Gap at charge neutrality of a Dirac cone in a rectangular superlattice with plane group p2mg

In the infinite plane, H = σ·p + U + mσz with p = −i∇ and

U = C₁ − 0.6 C₂
m = 0.2
C₁ = sin x sin y
C₂ = cos 2x cos y

The coordinates are the phases of the reciprocal basis vectors b₁ and b₂, the second anticlockwise of the first, and energies are in units of ħ|b₁| times the cone's velocity. Reciprocal vectors G = (h, j) have integer entries, and |G|² = h² + 2j². Number the bands in order as …, −1, 1, …, continuing from the bare cones. Bound Δ = min E₁(k) − max E₋₁(k).

Bounds, including those on ‖W‖ and |k| below, are rounded outwards (lower ones down, upper ones up). Percentages and bounds on Δ come from the printed numbers.

Subdivision bounds the two entries of W = U + mσz: −0.97 ≤ 0.2 + C₁ − 0.6 C₂ ≤ 1.37 and −1.37 ≤ −0.2 + C₁ − 0.6 C₂ ≤ 0.97. So ‖W‖ ≤ 1.37.

H has no lowest level, so a truncated matrix A gives no bound by itself. In the window |E| < 0.86, and for |k| ≤ 0.867, an omitted wave keeps a margin d = |G| − 0.867 − 1.37 − 0.86. If every d is positive, the omitted block of H − E has an inverse between ±1/d, even while W is being switched on. So by the Schur complement, with N states kept, bands −1 and 1 lie between levels N/2 and N/2 + 1 of A − R and the same levels of A + R, where R = Σ W|p⟩⟨p|W/d over the omitted states. A bound counts only if it falls inside the window. Where a coarse search puts the edges:

states | least d | E₋₁ at Γ, in A | certified | E₁ at Γ, in A | certified
22 | (√6 − 0.867) − 2.23 ≈ −0.65 | −0.1681 | no bound | 0.1681 | no bound
46 | (√11 − 0.867) − 2.23 ≈ 0.22 | −0.1618 | [−0.182, −0.138] | 0.1618 | [0.138, 0.182]
94 | (√22 − 0.867) − 2.23 ≈ 1.59 | −0.16058 | [−0.16091, −0.16025] | 0.16058 | [0.16025, 0.16091]
170 | (√38 − 0.867) − 2.23 ≈ 3.07 | −0.16054 | [−0.16055, −0.16053] | 0.16054 | [0.16053, 0.16055]

In A, E₋₁ is too low with 22, 46 or 94 states, and E₁ is too high with 22, 46 or 94 states. The lattice's symmetries, with the spin turned to match and time reversed for each reflection, leave 1/4 of the zone, a quadrilateral with corners Γ = (0, 0), X = (1/2, 0), Y = (0, 1/2) and S = (1/2, 1/2).

k | bare cones | E₋₁ | E₁
Γ | 0, 0 | [−0.161, −0.160] | [0.160, 0.161]
X | −0.50, 0.50 | [−0.461, −0.460] | [0.460, 0.461]
Y | −0.71, 0.71 | [−0.629, −0.628] | [0.628, 0.629]
S | −0.87, 0.87 | [−0.744, −0.742] | [0.742, 0.744]

A is affine in k. On a triangle, the top Ritz value of A + R in the centre's states up to band −1 is convex, and so greatest at a corner. Six triangles give E₋₁ ≤ −0.090:

corners | top Ritz value there
Γ, (0, 1/4), (1/4, 1/4) | −0.090, −0.339, −0.396
Γ, (1/4, 0), (1/4, 1/4) | −0.104, −0.236, −0.379
(0, 1/4), Y, (1/4, 1/4) | −0.351, −0.615, −0.386
(1/4, 0), X, (1/4, 1/4) | −0.254, −0.430, −0.353
(1/4, 1/4), Y, S | −0.408, −0.582, −0.706
(1/4, 1/4), X, S | −0.407, −0.351, −0.695

For E₁, add to A − R a large multiple of the projector on the centre's states up to band −1. By its rank, the least eigenvalue is still at most the level that bounds E₁. That is concave, and so least at a corner. Six triangles give E₁ ≥ 0.090:

corners | least eigenvalue there
Γ, (0, 1/4), (1/4, 1/4) | 0.090, 0.339, 0.396
Γ, (1/4, 0), (1/4, 1/4) | 0.104, 0.236, 0.378
(0, 1/4), Y, (1/4, 1/4) | 0.351, 0.615, 0.385
(1/4, 0), X, (1/4, 1/4) | 0.254, 0.430, 0.353
(1/4, 1/4), Y, S | 0.408, 0.581, 0.706
(1/4, 1/4), X, S | 0.407, 0.350, 0.694

Conversely, E₋₁ ≥ −0.16055 at Γ and E₁ ≤ 0.16055 there too, so Δ ≤ 0.32110. The slack is the distance to that, as a share of its size. Now bisect the worst cell repeatedly, each half keeping its parent's bound if that is better.

triangles | max E₋₁ ≤ | min E₁ ≥ | Δ ≥ | slack | time
6 + 6 | −0.090 | 0.090 | 0.180 | 44% | 0.7 s
24 + 24 | −0.16019 | 0.16019 | 0.32038 | 0.22% | 2.8 s

So 0.32038 ≤ Δ ≤ 0.32110. Discarding the cells whose bounds rule them out puts the maximum within 0.023 of Γ and the minimum within 0.023 of Γ, up to symmetry.